Driven two-mode Jaynes–Cummings model with a Kerr term: which of two sectors lies lower

A doublet (σz = ±1, σ₊ = σ₋† = |↑⟩⟨↓|) couples to untruncated oscillators a and b. In units of a's quantum,
H = a†a + b†b + 2.5σz + 0.5a†²a² + 0.25(abσ₊ + a†b†σ₋) + 0.5(σ₊ + σ₋).
E₁ is the lowest energy among the states that H connects to |0,0,↓⟩ (no quanta in a, none in b), and E₂ the same for |1,0,↓⟩. Enclose E₂ − E₁.

Bounds, which may include a small safety margin, are rounded outwards (lower ones down, upper ones up), and pivots are rounded down. Gaps come from the printed numbers.

First sector. abσ₊ annihilates |0,0,↓⟩, and σ₊ and a†b†σ₋ alternately generate |0,0,↓⟩, |0,0,↑⟩, |1,1,↓⟩, |1,1,↑⟩, |2,2,↓⟩, …. In this chain d(n) = ⟨n|H|n⟩ and β(n) = ⟨n−1|H|n⟩², counting sites from 0.
|j,j,↓⟩: d(2j) = j + j − 2.5 + 0.5j(j−1) = 0.5j² + 1.5j − 2.5, β(2j) = 0.0625j².
|j,j,↑⟩: d(2j+1) = j + j + 2.5 + 0.5j(j−1) = 0.5j² + 1.5j + 2.5, β(2j+1) = 0.25.
Thus d = −2.5, 2.5, −0.5, 4.5, 2.5, 7.5, 6.5, 11.5, … and β = 0, 0.25, 0.0625, 0.25, 0.25, 0.25, 0.5625, 0.25, ….

Second sector. abσ₊ annihilates |1,0,↓⟩, and σ₊ and a†b†σ₋ alternately generate |1,0,↓⟩, |1,0,↑⟩, |2,1,↓⟩, |2,1,↑⟩, |3,2,↓⟩, ….
|j+1,j,↓⟩: d(2j) = (j+1) + j − 2.5 + 0.5j(j+1) = 0.5j² + 2.5j − 1.5, β(2j) = 0.0625j(j+1).
|j+1,j,↑⟩: d(2j+1) = (j+1) + j + 2.5 + 0.5j(j+1) = 0.5j² + 2.5j + 3.5, β(2j+1) = 0.25.
Thus d = −1.5, 3.5, 1.5, 6.5, 5.5, 10.5, 10.5, 15.5, … and β = 0, 0.25, 0.125, 0.25, 0.375, 0.25, 0.75, 0.25, ….

In the first sector, ψ = (10, −1) has Σψ² = 101 and Σdψ² = −250 + 2.5 = −247.5, and the links subtract 2(10√0.25) ≥ 10, so ⟨H⟩ ≤ (−247.5 − 10)/101 ≤ −2.549. For any weight q > 0, a link can lower the energy by at most qψ(n)² + (β/q)ψ(n−1)², by a completed square. So H ≥ diag R, with R(n) = d(n) − q(n) − β(n+1)/q(n+1) and q(0) = 0. In the second sector, q(2j) = 1.25(j+1) and q(2j+1) = 6.25 give, for n ≥ 1,
R(2j) = 0.5j² + 2.5j − 1.5 − 1.25(j+1) − 0.04 = 0.5j² + 1.25j − 2.79,
R(2j+1) = 0.5j² + 2.5j + 3.5 − 6.25 − 0.05(j+1) = 0.5j² + 2.45j − 2.8.
Beyond site 3, R(n) ≥ R(4) = 1.71 ≥ x = −1.551, so there the pivots of H − x, eliminated inwards by p(n) = d(n) − x − β(n+1)/p(n+1), are at least q(n). From q(4) = 3.75, rounding down:
p(3): 8.051 − 0.375/3.75 → 7.951
p(2): 3.051 − 0.25/7.951 → 3.019
p(1): 5.051 − 0.125/3.019 → 5.009
p(0): 0.051 − 0.25/5.009 → 0.001
All are positive, so E₂ ≥ −1.551 > −2.549 ≥ E₁.

Conversely, for E₂, ψ = (10, −1) has Σψ² = 101 and Σdψ² = −150 + 3.5 = −146.5, and the links subtract 2(10√0.25) ≥ 10, so ⟨H⟩ ≤ (−146.5 − 10)/101 ≤ −1.549. For E₁, q(2j) = 1.25j and q(2j+1) = 6.25 give
R(2j) = 0.5j² + 1.5j − 2.5 − 1.25j − 0.04 = 0.5j² + 0.25j − 2.54,
R(2j+1) = 0.5j² + 1.5j + 2.5 − 6.25 − 0.05(j+1) = 0.5j² + 1.45j − 3.8.
Beyond site 3, R(n) ≥ R(4) = −0.04 ≥ x = −2.551, and from q(4) = 2.5:
p(3): 7.051 − 0.25/2.5 → 6.951
p(2): 2.051 − 0.25/6.951 → 2.015
p(1): 5.051 − 0.0625/2.015 → 5.019
p(0): 0.051 − 0.25/5.019 → 0.001
Hence 0.998 ≤ E₂ − E₁ ≤ −1.549 + 2.551 = 1.002.

With more digits, and the two gaps' sum relative to the splitting of about 1.00:
last site kept | E₁ | E₂ | both gaps/splitting | decided | time
1 | [−2.55001, −2.54950] | [−1.55001, −1.54950] | 0.0010 | yes | 5 ms
2 | [−2.5498136, −2.5498075] | [−1.5499163, −1.5499108] | 1.2e-5 | yes | 5 ms
3 | [−2.549812926, −2.549812848] | [−1.549915111, −1.549915057] | 1.3e-7 | yes | 5 ms
So 0.99989773 ≤ E₂ − E₁ ≤ 0.99989787 from the last row, against 1 without the coupling. The last row's upper states have ⟨a†a⟩ ≈ 1.52e-4, ⟨b†b⟩ ≈ 1.52e-4 and ⟨σz⟩ ≈ −0.980, against ⟨a†a⟩ ≈ 1.00, ⟨b†b⟩ ≈ 1.36e-4 and ⟨σz⟩ ≈ −0.980 (uncertified).

With the couplings scaled by λ:
λ | E₂ − E₁
0.25 | [0.9999, 1.0000]
0.5 | [0.9999, 1.0000]
0.75 | [0.9999, 1.0000]
1 | [0.9998, 0.9999]
1.25 | [0.9997, 0.9998]
1.5 | [0.9994, 0.9995]
2 | [0.9984, 0.9985]